Casimir inequalities for a spin-(3/2, ½) Heisenberg strip with two sites, one triangle and one square per cell

Each cell n ∈ ℤ has spins aₙ and bₙ of lengths 3/2 and ½ (ħ = 1), and

H = Σₙ [aₙ·bₙ + bₙ·aₙ₊₂ + aₙ·aₙ₊₁ + bₙ·bₙ₊₂].

Bound the ground-state energy per cell, e, in exact rationals by adding angular momenta.

Bounds and percentage ranges are rounded outwards (lower ends down, upper ends up), but a fraction's decimal after ≈ is rounded to the nearest. The gap and percentages come from the printed bounds.

Averaged over n, let x = ⟨aₙ·bₙ + bₙ·aₙ₊₂⟩/2, y = ⟨aₙ·aₙ₊₁⟩ and z = ⟨bₙ·bₙ₊₂⟩, so that e = 2x + y + z. A block here is two groups of spins, with one coupling inside each and one between them. The pairs in a group of total length A add up to [A(A + 1) − Σs(s + 1)]/2, and groups of lengths A ≥ B have a scalar product in [−B(A + 1), AB]. A block's lowest level, averaged over its images under the lattice's symmetries, is a linear inequality on the means, and a linear program combines these.

Single bonds give x ≥ −5/4, y ≥ −15/4 and z ≥ −3/4, so e ≥ −5/2 − 15/4 − 3/4 = −7.

Blocks of three spins:
- b₁·(a₁ + a₃) ≥ −½×(3 + 1), so x ≥ −1 (the last optimum had −5/4).
- With b₁ + b₃ of length 0 or 1, 2 a₃·(b₁ + b₃) + 5 b₁·b₃ is at least 0 − 15/4 = −15/4 or −5 + 5/4 = −15/4, so 4x + 5z ≥ −15/4 (was −35/4).
- a₂·(a₁ + a₃) ≥ −3/2×(3 + 1), so y ≥ −3 (was −15/4).
Then e = (6/5)x + (1/5)(4x + 5z) + y ≥ −6/5 − 3/4 − 3 = −99/20 = −4.95. An optimal point is x = −1, y = −3, z = 1/20.

Blocks of four spins:
- a₂·(a₁ + b₂ + a₃) ≥ −3/2×(7/2 + 1), so x + 2y ≥ −27/4 (was −7).
Then e = (7/10)x + (1/2)(x + 2y) + (1/5)(4x + 5z) ≥ −7/10 − 27/8 − 3/4 = −193/40 = −4.825. An optimal point is x = −1, y = −23/8, z = 1/20.

Blocks of five spins:
- a₃·(b₁ + a₂ + b₃ + a₄) ≥ −3/2×(4 + 1), so x + y ≥ −15/4 (was −31/8).
Then e = (1/5)x + (x + y) + (1/5)(4x + 5z) ≥ −1/5 − 15/4 − 3/4 = −47/10 = −4.7. An optimal point is x = −1, y = −11/4, z = 1/20. Such blocks of six gain nothing in x, y and z alone.

Bring in the uncoupled p = ⟨bₙ·aₙ₊₁⟩, q = ⟨aₙ·bₙ₊₁ + bₙ·aₙ₊₃⟩/2 and r = ⟨aₙ·aₙ₊₂⟩, which must cancel in the end:
- With b₁ + a₂ + b₃ + a₄ of length 0, 1, 2, 3 or 4, 8 a₃·(b₁ + a₂ + b₃ + a₄) + 3 (b₁·a₂ + b₁·b₃ + b₁·a₄ + a₂·b₃ + a₂·a₄ + b₃·a₄) is at least −27/2, −61/2, −81/2, −87/2 or −87/2, so 16x + 16y + 3z + 6p + 6q + 3r ≥ −87/2.
- With b₁ + b₃ of length 0 or 1, −2 a₂·(b₁ + b₃) + 3 b₁·b₃ is at least 0 − 9/4 = −9/4 or −3 + 3/4 = −9/4, so 3z − 2p − 2q ≥ −9/4.
- a₁·a₃ ≤ 3/2×3/2, so r ≤ 9/4.
Then e = (4/5)x + (1/16)(16x + 16y + 3z + 6p + 6q + 3r) + (1/20)(4x + 5z) + (3/16)(3z − 2p − 2q) − (3/16)r ≥ −4/5 − 87/32 − 3/16 − 27/64 − 27/64 = −91/20 = −4.55. An optimal point is x = −1, y = −13/5, z = 1/20, p = 59/100, q = 61/100, r = 9/4.

Bring in the uncoupled t = ⟨aₙ·bₙ₊₂ + bₙ·aₙ₊₄⟩/2, which must cancel in the end:
- With a₁ + a₃ + b₃ of length ½, 3/2, 5/2 or 7/2, 7 b₁·(a₁ + a₃ + b₃) + a₁·a₃ + a₁·b₃ + a₃·b₃ is at least −21/4 − 15/4 = −9, −35/4 − 9/4 = −11, −49/4 + 1/4 = −12 or −63/4 + 15/4 = −12, so 15x + 7z + r + t ≥ −12.
- With a₃ + b₃ of length 1 or 2, −4 a₁·(a₃ + b₃) + 3 a₃·b₃ is at least −6 − 15/4 = −39/4 or −12 + 9/4 = −39/4, so 3x − 4r − 4t ≥ −39/4.
Then e = (7/16)x + (1/16)(16x + 16y + 3z + 6p + 6q + 3r) + (1/28)(15x + 7z + r + t) + (1/112)(3x − 4r − 4t) + (3/16)(3z − 2p − 2q) − (3/16)r ≥ −7/16 − 87/32 − 3/7 − 39/448 − 27/64 − 27/64 = −289/64 ≈ −4.5156. An optimal point is x = −1, y = −173/64, z = 3/16, p = 39/56, q = 159/224, r = 9/4, t = −9/16.

All two-group blocks of up to six among nine consecutive spins (ordered a₁, b₁, a₂, …), with 13 unknowns, give e ≥ −4.5006 from 11 inequalities, a separate certificate that is not printed. The uncoupled p, q, r and t were picked with hindsight, by trying subsets of the means in this program's certificate.

From above, take products of blocks in which two groups at full length are coupled to their least total spin. The projection theorem gives the moments, and a bond between blocks has their product. Periods of 1, 2, 3 and 4 cells were searched.
- Single spins, repeated every two cells: point a₁, b₂ up and b₁, a₂ down. Then x = −3/4, y = −9/4 and z = 1/4, so e ≤ −7/2 = −3.5.
- Pairs: nothing lower was found.
- Up to four spins, repeated every four cells: couple a₂ + a₄ (spin 3) with b₂ to total spin 5/2, pointing down, so that, for example, ⟨a₂·b₂⟩ = −1, ⟨aᶻ₂⟩ = −10/7 and ⟨bᶻ₂⟩ = 5/14; likewise a₃ + a₅ with b₃, pointing up; point b₄ up and b₁ down. Then x = (−4×5/7 − 4×1)/8 = −6/7, y = −100/49 and z = 5/28, so e ≤ −701/196 ≈ −3.5765.

Numerically, weighted clusters of 9 spins certify e ≥ −4.435 (0.6 s for the best cluster tried), and a matrix-product state of bond dimension 32 certifies e ≤ −4.276 (1 s). The gap between the rational bounds −4.5006 (from all two-group blocks) and −701/196 is 0.924, about 22% of |e| ≈ 4.276. By the numerical bounds, the rational lower bound's own error is 7 to 25% of that gap.

The matrix-product state has x = −0.9339, y = −2.6155, z = 0.2069, p = 0.7317, q = 0.6167, r = 1.8848 and t = −0.5285 (uncertified). Its excess over −289/64, which includes its own error, is the sum of each inequality's slack times its multiplier:

inequality | slack | multiplier | product
x ≥ −1 | 0.0661 | 7/16 | 0.0289
16x + 16y + 3z + 6p + 6q + 3r ≥ −87/2 | 1.0751 | 1/16 | 0.0672
15x + 7z + r + t ≥ −12 | 0.7961 | 1/28 | 0.0284
3x − 4r − 4t ≥ −39/4 | 1.5231 | 1/112 | 0.0136
3z − 2p − 2q ≥ −9/4 | 0.1739 | 3/16 | 0.0326
r ≤ 9/4 | 0.3652 | 3/16 | 0.0685

These products, from the rounded means, add up to 0.2392.

With coupling J on the z bonds, e = 2x + y + Jz. Keep to coupled pairs. Other blocks then matter too:
- b₃·(b₁ + b₅) ≥ −½×(1 + 1), so z ≥ −1/2.

J | optimal x, y, z | e ≥
0 to 5/4 | −1, −11/4, 1/20 | −19/4 + (1/20)J
5/4 to 5/2 | −3/4, −3, −3/20 | −9/2 − (3/20)J
5/2 to 4 | −5/16, −3, −1/2 | −29/8 − (1/2)J